Weighted cluster bounds for the Kondo lattice model on the stacked kagome lattice at n = 1

Spin-½ electrons move on an infinite three-dimensional lattice with sites A, B and C in each cell. Each site i also has a localized spin ½, labelled i′. Each cell's bonds, with the far end's cell offset in brackets, are of two types:
  α: A–B, A–C, B–C, B–A(1,0,0), C–A(0,1,0), B–C(1,−1,0)
  β (between layers): A–A(0,0,1), B–B(0,0,1), C–C(0,0,1)
Each site has six bonds.

  H = −Σ_bonds t T_ij + Σ_sites J_K S_i·S_i′,

with T_ij = Σ_σ (c†_iσ c_jσ + h.c.), n_i = n_i↑ + n_i↓ and S_i the spin at i. Here t = 1 and J_K = 4. There is n = 1 electron per site, and e is the ground-state energy per site. How well do clusters of 2 to 5 sites, and stars, bound e from below?

Bounds are rounded outwards (lower ones down, upper ones up), and levels are rounded down unless marked “about”. Unless stated otherwise, gaps and percentages come from the printed numbers.

Single bonds. Sharing each site's terms equally among its bonds writes H as a sum of two-site operators h.
  α, 6 per cell: h = −T_12 + (2/3)(S_1·S_1′ + S_2·S_2′). With N = 0 to 4 electrons the lowest levels are 0, −1/6 − (1/3)√13 ≥ −1.3686, −2.1182, −1/6 − (1/3)√13 ≥ −1.3686 and 0.
  β, 3 per cell: the same h as α.
The minima add, so e ≥ [6 × (−2.1182) + 3 × (−2.1182)]/3 = −6.3546.

Stars. Give each site its own terms and half of each of its bonds. Its neighbours then enter through a single orbital 2, with hopping ½√(Σt²).
  Σt² = 6 × 1², so h = −√1.5 T_12 + 4 S_1·S_1′, with lowest levels 0, −1.5 − 0.5√15 ≥ −3.4365, −3.5781, −1.5 − 0.5√15 ≥ −3.4365 and 0 for N = 0 to 4.
So e ≥ 3 × (−3.5781)/3 = −3.5781.

Upper bounds come from trial states. Uncorrelated sites, filled at random so as to minimize just the on-site terms, have energy −3. A Fermi sea among frozen local spins (hardly any net spin) gives e ≤ −2.2490. Separate rods holding 11/18 of the bonds, in matrix-product states of bond dimension 120, give e ≤ −3.3050. A gap is the distance from a lower bound to −3.3050, relative to the energy −3 + 3.3050 = 0.3050 gained over the uncorrelated sites.

Anderson's clusters. Averaging a ground state over the lattice's symmetries keeps its energy and gives equivalent terms equal means. All sites are equivalent. So if a cluster operator h has the same total coefficient, for each type of term, as one cell of H − μ Σ n_i, then 3e − 3μ = ⟨h⟩, which is at least the lowest level λ of h over all sectors of particle number and Sᶻ. Each bound has its own best μ, and a cluster's means refer to a mixture of the lowest states of h with the right density. The table gives the lower bound on e when each total is shared equally, and when the shares are optimized. Sites are named by position, so B100 is site B of cell (1,0,0).
row | sites | shape | bonds | largest sector | equal weights | optimized | gap | seconds
(a) | A000 B000 A001 | path | 1α 1β | 56 | −5.5638 | −4.9967 | 555% | <0.1
(b) | A000 B000 A001 B001 | 4-ring | 2α 2β | 346 | −4.7321 | −4.7321 | 468% | <0.1
(c) | A000 B000 C000 A001 | triangle, one dangling site | 3α 1β | 346 | −4.5823 | −4.1560 | 279% | 0.3
(d) | A000 B000 C000 A001 B001 | triangle, 4-ring | 4α 2β | 2252 | −4.2152 | −4.0749 | 252% | 1
(e) | A000 A001 B001 C001 A002 | triangle, two dangling sites | 3α 2β | 2252 | −4.4328 | −3.9295 | 205% | 2
Optimized, (c) with 4 sites beats every equal-weight row. At equal size, optimized (e) beats (d) despite having fewer bonds. No row reaches the star bound.

Number the sites as listed, from 1. Row (a) has bonds α 12, β 13. Its optimized weights, at μ = 0, round to
  h = −6 T_12 − 3 T_13 + 11.39 S_1·S_1′ + 0.61 S_2·S_2′.
With 0, 1, 2, … electrons the lowest levels are about 0.00, −12.23, −14.969, −14.990, −14.969, −12.23, 0.00. The proved minimum gives e ≥ −14.9901/3 = −4.9967.

Row (c) has bonds α 12 13 23, β 14. Its optimized weights, at μ = 0.14, round to
  h = −5.6(T_12 + T_13)/2 − 0.4 T_23 − 3 T_14 + 11.04 S_1·S_1′ + 0.71(S_2·S_2′ + S_3·S_3′)/2 + 0.25 S_4·S_4′ − 0.09 n_1 − 0.6(n_2 + n_3)/2 + 0.27 n_4.
The levels are about 0.00, −10.75, −12.53, −12.877, −12.888, −12.83, −12.52, −11.32, −0.84. The proved minimum gives e ≥ [−12.8884 + 0.14 × 3]/3 ≥ −4.1562. A separate certificate, not shown, has less rounded coefficients, and its own minimum over all particle numbers gives −4.1560.

Row (d) has bonds α 12 13 23 45, β 14 25. Its optimized weights, at μ = 0.01, round to
  h = −2.88 T_12 − 2.92(T_13 + T_23)/2 − 0.2 T_45 − 3(T_14 + T_25)/2 + 11.22(S_1·S_1′ + S_2·S_2′)/2 + 0.23 S_3·S_3′ + 0.55(S_4·S_4′ + S_5·S_5′)/2 − 0.28(n_1 + n_2)/2 − 0.16 n_3 + 0.41(n_4 + n_5)/2.
The levels are about 0.00, −7.33, −11.59, −12.07, −12.241, −12.255, −12.13, −11.56, −10.82, −6.65, −0.06. The proved minimum gives e ≥ [−12.2548 + 0.01 × 3]/3 ≥ −4.0750. A separate certificate with less rounded coefficients gives −4.0749.

Row (e) has bonds α 23 24 34, β 12 25. In its certificate, at μ = 0.29, h is the sum over rows of the coefficient times the average of the operators.
operators | equal share | mean at equal shares (uncertified) | optimized coefficient, rounded
T_ij on α bonds, total −6:
  T_23, T_24 | 2/3 | 0.77 | −5.4
  T_34 | 1/3 | 1.07 | −0.6
S_i·S_i′, total 12:
  S_1·S_1′, S_5·S_5′ | 2/5 | −0.61 | 0
  S_2·S_2′ | 1/5 | −0.32 | 10.47
  S_3·S_3′, S_4·S_4′ | 2/5 | −0.42 | 1.53
n_i, total −0.87:
  n_1, n_5 | 2/5 | 1.06 | 0
  n_2 | 1/5 | 0.97 | −0.16
  n_3, n_4 | 2/5 | 0.96 | −0.71
The terms that leave no choice add −3(T_12 + T_25)/2.
The levels are about 0.00, −10.06, −12.04, −12.611, −12.659, −12.659, −12.659, −12.657, −12.06, −11.29, −1.74. The proved minimum gives e ≥ [−12.6587 + 0.29 × 3]/3 ≥ −3.9296. A separate certificate with less rounded coefficients gives −3.9295. Equal weights let ⟨T_34⟩ exceed ⟨T_23⟩ by 0.30, and the optimum brings both to about 0.72.

Reweighting (e) gains 0.5033, or 45% of its gap at equal weights. By the unrounded bounds of separate runs, reweighting only S_i·S_i′ gives 63% of that gain, only n_i gives 3% and only T_ij gives 2%. Reweighting all but S_i·S_i′ gives 4%, all but n_i gives 97% and all but T_ij gives 67%.

The gap 0.6245 of (e) splits among the terms of H by the difference of their uncertified means:
term | coefficient per site | mean in the bound | in the best trial state | part of the gap
T_ij on α bonds | −2 | 0.7184 | 0.2206 | 0.996
T_ij on β bonds | −1 | 0.4979 | 0.1623 | 0.336
S_i·S_i′ | 4 | −0.4987 | −0.6754 | −0.707

Result: −3.5781 ≤ e ≤ −3.3050, a gap of 90%. The lower bound comes from the stars, as worked above.